Frustrating spins 1 and 5/2 on a 6-site fragment of the triangular lattice

Sites 1, 2, 4, 5 have spin s = 5/2; sites 3, 6 have spin s = 1. H = Σ J Sᵢ·Sⱼ over 8 bonds:
J = 3 on 2–4, 4–5
J = 2 on 1–3, 2–3, 3–5, 4–6
J = x on 1–2, 3–4
As x rises from 0, bound the first point x* at which the ground state's total spin changes.

Bounds are rounded outwards (lower ones down, upper ones up), and the intercepts and slopes of the states' lines are rounded up. Percentages come from the printed bounds.

Write H = A + xB. For x ≤ 0, Lieb–Mattis applies to the sublattices {1,2,5,6} and {3,4}, of spins 3×5/2 + 1 = 17/2 and 1 + 5/2 = 7/2, so S = 5. Let E be the lowest energy with S = 5, and F that of the other 12 sectors. Certified diagonalization (<0.1 s) gives, at x = 0:
S | multiplets | energy ≥ | slope ⟨B⟩ ≤
1 | 117 | −58.370 | −3.095
2 | 171 | −60.262 | −1.009
3 | 198 | −62.252 | 1.641
4 | 198 | −64.273 | 4.731
5 | 175 | −66.293 | 8.145
6 | 137 | −55.637 | 7.997
7 | 96 | −42.892 | 7.869
8 | 60 | −27.934 | 7.776
The 5 sectors left out have energy ≥ −56.808.

Split B into solvable pieces:
  S₁·S₂ ≥ −(5/2)×(5/2 + 1) = −8.75
  S₃·S₄ ≥ −1×(5/2 + 1) = −3.5
So B ≥ −8.75 − 3.5 = −12.25. By Weyl, F ≥ −64.273 − 12.25x while E's state at x = 0 gives E ≤ −66.292 + 8.145x, so x* ≥ 2.019/20.395 ≥ 0.0989.

E and F are concave, so they lie above their chords and below their states' lines ⟨A⟩ + x⟨B⟩. The spin holds while one of E's lines is under F's chords, and has changed once one of F's lines is under E's chords. A coarse scan first finds the spin changed at x = 1, so start there.
x = 1: E ≥ −58.512 with line −65.709 + 7.198x, and F ≥ −62.471 (S = 2) with line −59.235 − 3.235x.
  −66.292 + 8.145x minus F's chord is −2.019 at 0 and 4.324 at 1, so x* ≥ 1×2.019/6.343 ≥ 0.31.
  −59.235 − 3.235x minus E's chord is 7.058 at 0 and −3.958 at 1, so x* ≤ 1×7.058/11.016 ≤ 0.65.
x = 0.5: E ≥ −62.291 with line −66.206 + 7.834x, and F ≥ −62.243 (S = 4) with line −63.97 + 3.456x.
  [0, 0.5] is safe: at worst, at 0.5, −62.289 < −62.243.
  −66.206 + 7.834x minus F's chord is −0.046 at 0.5 and 4.099 at 1, so x* ≥ 0.5 + 0.5×0.046/4.145 ≥ 0.5055.
  −63.97 + 3.456x minus E's chord is 0.049 at 0.5 and −2.002 at 1, so x* ≤ 0.5 + 0.5×0.049/2.051 ≤ 0.5120.
x = 0.515: E ≥ −62.1727 with line −66.2001 + 7.8204x, and F ≥ −62.1912 (S = 4) with line −63.9535 + 3.4221x.
  −66.2001 + 7.8204x minus F's chord is −0.0469 at 0.5 and 0.018606 at 0.515, so x* ≥ 0.5 + 0.015×0.0469/0.065506 ≥ 0.5107.
  −63.9535 + 3.4221x minus E's chord is 0.04855 at 0.5 and −0.0184185 at 0.515, so x* ≤ 0.5 + 0.015×0.04855/0.0669685 ≤ 0.5109.

So 0.5107 ≤ x* ≤ 0.5109. The width is 0.039% of the lower end, and Weyl's bound reached 19% of that end. To first order in x, S = 4 would cross at (−64.273 + 66.293)/(8.145 − 4.731) ≈ 0.592. Classical spins start to cant near 0.477. Further diagonalization finds a ground state with S = 4 at x = 0.512; S = 2 at x = 1; S = 1 at x = 2; S = 2 at x = 3, 4, 6, 10 and 20.